Ground-state bootstrap of coupled anharmonic modes

On the whole of ℝ², with ħ = 1, H = ½(p_x² + p_y²) + V and
  V = −x² + x⁴ + 0.1y⁴ + 0.25x²y² + 0.5x³.
Bound the ground energy E₀ on both sides.

Bounds, including derived ones, are rounded outwards (lower ones down, upper ones up). Widths and growth factors come from the printed numbers, and keep two significant digits.

The ground state is invariant under y → −y. The partial derivatives of V are
  V_x = 4x³ + 0.5xy² + 1.5x² − 2x
  V_y = 0.5x²y + 0.4y³
Stationarity, ⟨[H, O]⟩ = 0, gives
  O = xp_x: ⟨p_x²⟩ = 4⟨x⁴⟩ + 0.5⟨x²y²⟩ + 1.5⟨x³⟩ − 2⟨x²⟩
  O = yp_y: ⟨p_y²⟩ = 0.5⟨x²y²⟩ + 0.4⟨y⁴⟩
  O = p_x: 4⟨x³⟩ + 0.5⟨xy²⟩ + 1.5⟨x²⟩ − 2⟨x⟩ = 0
So E₀ = ⟨ε⟩, with ε = 3x⁴ + 0.75x²y² + 0.3y⁴ + 1.25x³ − 2x².

Every state has ⟨O†O⟩ ≥ 0, and the ground state also has ⟨O†[H, O]⟩ ≥ 0, as O cannot lower its energy. For O = ∂_x + W, with a polynomial W, these are ⟨P⟩ ≥ 0 and ⟨N⟩ ≥ 0, where
  P = xV_x + W² − W_x, N = ½V_xx − 2WV_x + 0.5|∇W|², and likewise in the other variables.

From below:
  O = ∂_x + 0.3 + 0.7x − 0.2x² − 0.1y²: P₁ = 4.04x⁴ + 0.54x²y² + 0.01y⁴ + 1.22x³ − 0.14xy² − 1.63x² − 0.06y² + 0.82x − 0.61
  O = ∂_y + 0.8y: P₂ = 0.5x²y² + 0.4y⁴ + 0.64y² − 0.8
  ε − 0.5P₁ − 0.5P₂ = 0.98x⁴ + 0.23x²y² + 0.095y⁴ + 0.64x³ + 0.07xy² − 1.185x² − 0.29y² − 0.41x + 0.705
This equals 0.2 + vᵀGv, where the positive pivots of G's Gaussian elimination show that it is a sum of squares:
  v = (y², x², x, 1), G = [0.095, 0.115, 0.035, −0.145; 0.115, 0.98, 0.32, −0.65; 0.035, 0.32, 0.115, −0.205; −0.145, −0.65, −0.205, 0.505], pivots ≈ 0.095, 0.84, 0.010, 0.013
Hence E₀ ≥ 0.2.

From above:
  O = ∂_x + 2.6x: N₃ = −20.8x⁴ − 2.6x²y² − 7.8x³ + 16.4x² + 0.25y² + 1.5x + 2.38
  O = ∂_y + 1.2y: N₄ = −1.2x²y² − 0.96y⁴ + 0.25x² + 0.6y² + 0.72
  −ε − 0.16N₃ − 0.41N₄ + 0.12V_x = 0.328x⁴ + 0.158x²y² + 0.0936y⁴ + 0.478x³ + 0.06xy² − 0.5465x² − 0.286y² − 0.48x − 0.676
This equals −1.16 + vᵀGv:
  v = (y², x², x, 1), G = [0.0936, 0.079, 0.03, −0.143; 0.079, 0.328, 0.239, −0.37; 0.03, 0.239, 0.1935, −0.24; −0.143, −0.37, −0.24, 0.484], pivots ≈ 0.094, 0.26, 0.0092, 0.017
Hence E₀ ≤ 1.16.

Give weight 1 to x and y and weight 2 to each momentum. Both conditions, for all O up to a total weight, and stationarity, for products of two such O, form a semidefinite program in the moments. Its least and greatest ⟨H⟩ bound E₀, and its duals are checked exactly. The width between the bounds is relative to the zero-point energy, E₀ − min V ≈ 1.16.

constraints | free moments | lower | upper | width | seconds
⟨V⟩ with position moments only | 8 | −0.5194 | none | — | 0.02
weight 2, without ⟨O†[H, O]⟩ ≥ 0 | 7 | 0.224 | none | — | 0.03
weight 2 (8 operators) | 10 | 0.224 | 1.067 | 0.73 | 0.04
weight 3 (16 operators) | 20 | 0.6281 | 0.720 | 0.079 | 0.08
weight 4 (30 operators) | 30 | 0.636924 | 0.6401 | 0.0027 | 0.2
weight 5 (50 operators) | 48 | 0.63698335 | 0.636995 | 1.0×10⁻⁵ | 0.8
weight 6 (80 operators) | 65 | 0.63698363 | 0.63698375 | 1.0×10⁻⁷ | 3

Trial states give E₀ ≤ 0.6389 (Hartree product) and E₀ ≤ 0.63698364 (44 oscillator states a variable). The bootstrap's upper bound passes the first at weight 5.

With constraints left out at weight 4, each bound's distance from the opposite end of the best interval, [0.63698363, 0.63698364], grows by the factor in brackets:

restriction | lower | upper
momenta appear in no product | 0.621 (×270) | 1.059 (×140)
no product of two momenta | 0.63644 (×9.1) | 0.6407 (×1.2)
no O above weight 2 mixes variables | 0.6335 (×58) | 0.654 (×5.5)
⟨O†O⟩ only without momenta | 0.352 (×4800) | 0.798 (×52)
no O of weight 4 acts on y | 0.6359 (×18) | 0.664 (×8.7)

The same constraints bound other means. The further columns are uncertified.

mean of | certified at weight 4 | a loose optimum at weight 2, without ⟨O†[H, O]⟩ ≥ 0 | Hartree product state
x | [−0.2625, −0.2574] | −0.17 | −0.26
x² | [0.4345, 0.4391] | 0.65 | 0.44
y² | [0.5555, 0.5572] | 0.65 | 0.55
x²y² | [0.2273, 0.2306] | 0.42 | 0.24
x⁴ | [0.4753, 0.4784] | 0.49 | 0.47
p_x² | [0.7300, 0.7344] | 0.40 | 0.73

The covariance of x² and y² is in [−0.0174, −0.0107], so they are anticorrelated. The variance of x is at least 0.365, so the dipole sum rule makes its polarizability at least 4 × 0.365² ≥ 0.532. The harmonic approximation min V + ½Σω, with min V ≈ −0.519 and ω ≈ 0.65, 2.32, gives 0.966, which is provably too high.